Order of two Bloch levels at W in a face-centred cubic lattice with space group F4̄3m

A particle in the infinite continuum has H = −∇² + V, with

V = 4 C₁ − 2 C₂
C₁ = sin x sin y sin z
C₂ = sin 2x sin 2y sin 2z

Lengths are in units of a/2π and energies of (2πħ/a)²/2m, for a cube of side a. Reciprocal vectors G = (h, j, l) have integer entries that are all even or all odd, and |G|² = h² + j² + l².

At Bloch vectors ±k, with k = (1, 1/2, 0), sector A is even under (x, y, z) → (−z, −y, x), and odd under (−z, y, −x). Sector B is even under (−x, −y, z), and odd under (−z, y, −x). Bound their lowest levels, E_A and E_B, and Δ = E_B − E_A.

Bounds are rounded outwards (lower ones down, upper ones up), and each term in a sum's upper bound is rounded up. Percentages, and bounds on Δ for this V, come from the printed numbers.

Term by term V ≥ −(4×1 + 2×1) = −6, and subdividing the cell proves V ≥ v = −4.01.

Sector A has symmetrized waves of kinetic energy 1.25, 3.25, 5.25, …, of which six are needed.

function | kinetic energy t | mean square
f₁ = cos x sin(y/2) − sin(y/2) cos z | 1.25 | 1/2
f₂ = sin 2x cos(y/2) sin z − sin x cos(y/2) sin 2z | 5.25 | 1/4
f₃ = sin 2x cos(3y/2) sin z − sin x cos(3y/2) sin 2z | 7.25 | 1/4
f₄ = sin 2x cos(5y/2) sin z − sin x cos(5y/2) sin 2z | 11.25 | 1/4
f₅ = sin 3x cos(3y/2) sin 2z − sin 2x cos(3y/2) sin 3z | 15.25 | 1/4
f₆ = sin 3x cos(5y/2) sin 2z − sin 2x cos(5y/2) sin 3z | 19.25 | 1/4

C₁f₁ = (1/4) f₂ − (1/4) f₃
C₂f₁ = −(1/4) f₃ + (1/4) f₄ + (1/4) f₅ − (1/4) f₆
Vf₁ = f₂ − 0.5 f₃ − 0.5 f₄ − 0.5 f₅ + 0.5 f₆

So f₁ has energy θ = 1.25, and squared couplings (after normalization) w₂ = 1²/2 = 0.5, w₃ = 0.5²/2 = 0.125, w₄ = 0.5²/2 = 0.125, w₅ = 0.5²/2 = 0.125 and w₆ = 0.5²/2 = 0.125. W = V − v is nonnegative with mean 4.01 in f₁, so Cauchy–Schwarz gives W ≥ |Wf₁⟩⟨Wf₁|/⟨f₁, Wf₁⟩ (Aronszajn). This rank-one term lifts the lowest level of −∇² + v from −2.76 to at least E, for any E between that and the next level, −0.76, at which Σ w/(t + v − E) ≤ 4.01²/(E + 2.76) − 4.01. At E = −0.77 the left side is 0.5/2.01 + 0.125/4.01 + 0.125/8.01 + 0.125/12.01 + 0.125/16.01 ≤ 0.249 + 0.032 + 0.016 + 0.011 + 0.008 = 0.316 and the right is at least 4.07, so E_A ≥ −0.77. V averages 0 in f₂, so f₁ + u f₂ has energy (1.25 + u + 2.625 u²)/(1 + 0.5 u²), and u = −0.24 gives E_A ≤ 1.13.

Sector B starts at t = 1.25, 3.25, 5.25, …, of which six are needed.

function | t | mean square
g₁ = cos x cos(y/2) − cos(y/2) cos z | 1.25 | 1/2
g₂ = sin 2x sin(y/2) sin z − sin x sin(y/2) sin 2z | 5.25 | 1/4
g₃ = sin 2x sin(3y/2) sin z − sin x sin(3y/2) sin 2z | 7.25 | 1/4
g₄ = sin 2x sin(5y/2) sin z − sin x sin(5y/2) sin 2z | 11.25 | 1/4
g₅ = sin 3x sin(3y/2) sin 2z − sin 2x sin(3y/2) sin 3z | 15.25 | 1/4
g₆ = sin 3x sin(5y/2) sin 2z − sin 2x sin(5y/2) sin 3z | 19.25 | 1/4

C₁g₁ = (1/4) g₂ + (1/4) g₃
C₂g₁ = −(1/4) g₃ − (1/4) g₄ + (1/4) g₅ + (1/4) g₆
Vg₁ = g₂ + 1.5 g₃ + 0.5 g₄ − 0.5 g₅ − 0.5 g₆

Here θ = 1.25, and w₂ = 1²/2 = 0.5, w₃ = 1.5²/2 = 1.125, w₄ = 0.5²/2 = 0.125, w₅ = 0.5²/2 = 0.125 and w₆ = 0.5²/2 = 0.125. Now W has mean 4.01, and E = −0.77 lies between −2.76 and −0.76. The sum is 0.5/2.01 + 1.125/4.01 + 0.125/8.01 + 0.125/12.01 + 0.125/16.01 ≤ 0.249 + 0.281 + 0.016 + 0.011 + 0.008 = 0.565, against 4.01²/1.99 − 4.01 ≥ 4.07, so E_B ≥ −0.77. V averages 0 in g₃, so g₁ + u g₃ has energy (1.25 + 1.5 u + 3.625 u²)/(1 + 0.5 u²), and u = −0.24 gives E_B ≤ 1.07.

So far −1.9 ≤ Δ ≤ 1.84, which leaves the order open. Now let P project on a sector's n functions of least kinetic energy, listed above or not. Ritz's upper bound ignores the rest. Schur's lower bound keeps the couplings to them, but lowers V to −4.01 among them. Aronszajn's lowers W = V + 4.01 ≥ 0 to WP(PWP)⁻¹PW, and also bounds the second level, which Temple's inequality needs.

sector | n | Ritz (upper) | Schur | Aronszajn | Temple | (upper − best lower)/splitting | time
A | 1 | 1.25 | −0.77 | −0.77 | no bound | 1414% | 3 ms
A | 4 | 1.11 | 0.97 | 0.98 | 0.66 | 91% | 5 ms
A | 11 | 1.059 | 1.032 | 1.033 | 0.874 | 18% | 6 ms
A | 25 | 1.0402 | 1.0390 | 1.0390 | 1.0264 | 0.84% | 8 ms
A | 56 | 1.039238 | 1.039188 | 1.039188 | 1.038217 | 0.035% | 14 ms
A | 129 | 1.03919288 | 1.03919282 | 1.03919282 | 1.03919087 | 4.2×10⁻⁵% | 42 ms
B | 1 | 1.25 | −0.77 | −0.77 | no bound | 1414% | 5 ms
B | 4 | 1.13 | 0.64 | 0.69 | 0.31 | 308% | 4 ms
B | 11 | 0.919 | 0.889 | 0.890 | 0.762 | 20% | 6 ms
B | 25 | 0.8976 | 0.8961 | 0.8961 | 0.8840 | 1.0% | 8 ms
B | 56 | 0.89642 | 0.89630 | 0.89630 | 0.89469 | 0.084% | 12 ms
B | 129 | 0.89631334 | 0.89631324 | 0.89631324 | 0.89631088 | 7.0×10⁻⁵% | 45 ms

Hence −0.14287964 ≤ Δ ≤ −0.14287948, and B is lower. Among all the levels at this k (uncertified), E_A is band 3 and E_B is band 2.

First-order perturbation theory gives Δ = 0, missing the splitting. Second order gives 1.25 − 0.5/4 − 0.125/6 − 0.125/10 − 0.125/14 − 0.125/18 ≈ 1.07579 for A, which is provably too high, by about 26% of |Δ|. For B it gives 1.25 − 0.5/4 − 1.125/6 − 0.125/10 − 0.125/14 − 0.125/18 ≈ 0.90913, which is provably too high, by about 9.0% of |Δ|.

With λV in place of V, the two unrounded second-order sums predict Δ ≈ −0.1667 λ².

λ | predicted | certified Δ
−1 | −0.167 | [−0.143, −0.142]
0.25 | −0.0104 | [−0.0104, −0.0103]
0.5 | −0.0417 | [−0.0405, −0.0404]
1 | −0.167 | [−0.143, −0.142]
2 | −0.667 | [−0.242, −0.241]
4 | −2.67 | [−0.0609, −0.0608]